Weighted Anderson clusters for the spin-1 Heisenberg trimerized chain with biquadratic exchange

Each cell n ∈ ℤ has spins aₙ, bₙ and cₙ of length 1 (ħ = 1), and

H = Σₙ [aₙ·bₙ + bₙ·cₙ − 2 cₙ·aₙ₊₁ − 0.5 [(aₙ·bₙ)² + (bₙ·cₙ)²] + (cₙ·aₙ₊₁)²].

Bound the ground-state energy per cell, e, by sharing each coupling among its copies in a finite cluster, equally and then optimally.

Gaps come from the printed, rounded bounds.

If the translates of K add up to H, then e is at least K's lowest level. All bounds are verified and rounded outwards. On the consecutive sites a₁, b₁, c₁, a₂ (written a₁…a₂), equal shares give

K = a₁·b₁ + b₁·c₁ − 2 c₁·a₂ − (1/2) [(a₁·b₁)² + (b₁·c₁)²] + (c₁·a₂)².

The sectors of K begin at −3.873 for total spin 0 (3 multiplets), −4.844 for 1 (6), −6.5395 for 2 (6), −2.865 for 3 (3) and 0 for 4 (1). So e ≥ −6.540.

On a₁…b₂, equal shares give

K = (1/2) (a₁·b₁ + a₂·b₂) + b₁·c₁ − 2 c₁·a₂ − (1/4) [(a₁·b₁)² + (a₂·b₂)²] − (1/2) (b₁·c₁)² + (c₁·a₂)².

The lowest sectors of K begin at −5.385 for total spin 0 (6 multiplets), −6.663 for 1 (15), −5.725 for 2 (15) and −4.876 for 3 (10). So e ≥ −6.663.

The lowest multiplet has ⟨a₁·b₁⟩ = −1.12 and ⟨a₂·b₂⟩ = −1.75; ⟨(a₁·b₁)²⟩ = 2.31 and ⟨(a₂·b₂)²⟩ = 3.29. To first order, moving part of a positive coupling to a copy with a higher mean, or of a negative coupling to a copy with a lower mean, raises the level, though the joint optimum need not follow this for every copy. Optimizing and rounding gives

K = 1.2 a₁·b₁ − 0.2 a₂·b₂ + b₁·c₁ − 2 c₁·a₂ − 0.2 (a₁·b₁)² − 0.3 (a₂·b₂)² − 0.5 (b₁·c₁)² + (c₁·a₂)².

The lowest sectors of K begin at −4.961 for total spin 0, −6.47103 for 1, −6.174 for 2 and −6.442 for 3. So e ≥ −6.472.

Matrix-product states of bond dimension χ give e ≤ −5.945 (χ = 2), −6.246 (χ = 4) and −6.249 (χ = 8 to 48). For 8 of the 16 clusters tried, picked by their results, the table has the lower bound with equal shares, that level's total spin, and the bound with optimized shares. A gap is the distance to −6.249 as a fraction of |e| ≈ 6.249.

cluster | spins | states | equal shares | total spin | gap | optimized | gap | time
a₁…a₂ | 4 | 81 | −6.540 | 2 | 4.7% | −6.540 | 4.7% | 0.01 s
c₁…a₃ | 5 | 243 | −6.413 | 3 | 2.6% | −6.413 | 2.6% | 0.01 s
a₁…c₂ | 6 | 729 | −6.473 | 2 | 3.6% | −6.348 | 1.6% | 0.06 s
a₁…a₃ | 7 | 2187 | −6.396 | 3 | 2.4% | −6.330 | 1.3% | 0.2 s
b₁…b₃ | 7 | 2187 | −6.852 | 1 | 9.6% | −6.382 | 2.1% | 0.3 s
c₁…c₃ | 7 | 2187 | −6.396 | 3 | 2.4% | −6.330 | 1.3% | 0.2 s
c₁…a₄ | 8 | 6561 | −6.351 | 4 | 1.6% | −6.320 | 1.1% | 0.5 s
a₁…c₃ | 9 | 19683 | −6.382 | 3 | 2.1% | −6.292 | 0.69% | 3 s

So −6.292 ≤ e ≤ −6.249. The lower bound comes from the row a₁…c₃, whose shares are listed below. Optimized, a₁…c₂ already beats the −6.351 of eight spins with equal shares. The cluster b₁…b₃, which cuts a₁·b₁, (a₁·b₁)² on the left and b₃·c₃, (b₃·c₃)² on the right, leaves an optimized gap of 0.133, which is 1.6 times the 0.081 of a₁…a₃, which cuts c₀·a₁, (c₀·a₁)² on the left and a₃·b₃, (a₃·b₃)² on the right. On a₁…a₃ optimizing gains 0.066. With the rest kept equal, reweighting aₙ·bₙ and bₙ·cₙ alone recovers 30% of the unrounded gain; cₙ·aₙ₊₁ alone, 14%; (aₙ·bₙ)² and (bₙ·cₙ)² alone, 45%; (cₙ·aₙ₊₁)² alone, 3% (separate gains need not add up).

On a₁…c₃, the rounded shares below, listed from left to right, prove e ≥ −6.292. At the optimum, some state of the lowest level gives all copies of a term one mean. The means are uncertified.

term | copies' means at equal shares | new shares | common mean at the optimum | trial state
aₙ·bₙ | −1.68, −1.39, −1.16 | 0.31, 0.61, 0.08 | −1.424 | −1.421
bₙ·cₙ | −1.16, −1.39, −1.68 | 0.08, 0.61, 0.31 | −1.424 | −1.421
cₙ·aₙ₊₁ | 0.92, 0.92 | −1, −1 | 0.884 | 0.868
(aₙ·bₙ)² | 3.22, 2.61, 2.34 | 0.01, −0.27, −0.24 | 2.686 | 2.686
(bₙ·cₙ)² | 2.34, 2.61, 3.22 | −0.24, −0.27, 0.01 | 2.686 | 2.686
(cₙ·aₙ₊₁)² | 1.01, 1.01 | 0.5, 0.5 | 1.012 | 1.013

Periodic rings have the uncertified energies per cell −6.2882 for 2 cells (inside [−6.292, −6.249]) and −6.2556 for 3 (inside).

With coupling J on (cₙ·aₙ₊₁)², the cluster a₁…b₂ has these rounded best shares. The upper bounds use χ ≤ 16.

J | equal-share bound | shares of aₙ·bₙ | (aₙ·bₙ)² | e ≥ | e ≤
0.25 | −7.429 | 1.2, −0.2 | −0.2, −0.3 | −7.228 | −7.011
0.5 | −7.173 | 1.2, −0.2 | −0.2, −0.3 | −6.976 | −6.757
1.5 | −6.155 | 1.2, −0.2 | −0.2, −0.3 | −5.968 | −5.744
2 | −5.649 | 1.2, −0.2 | −0.2, −0.3 | −5.466 | −5.239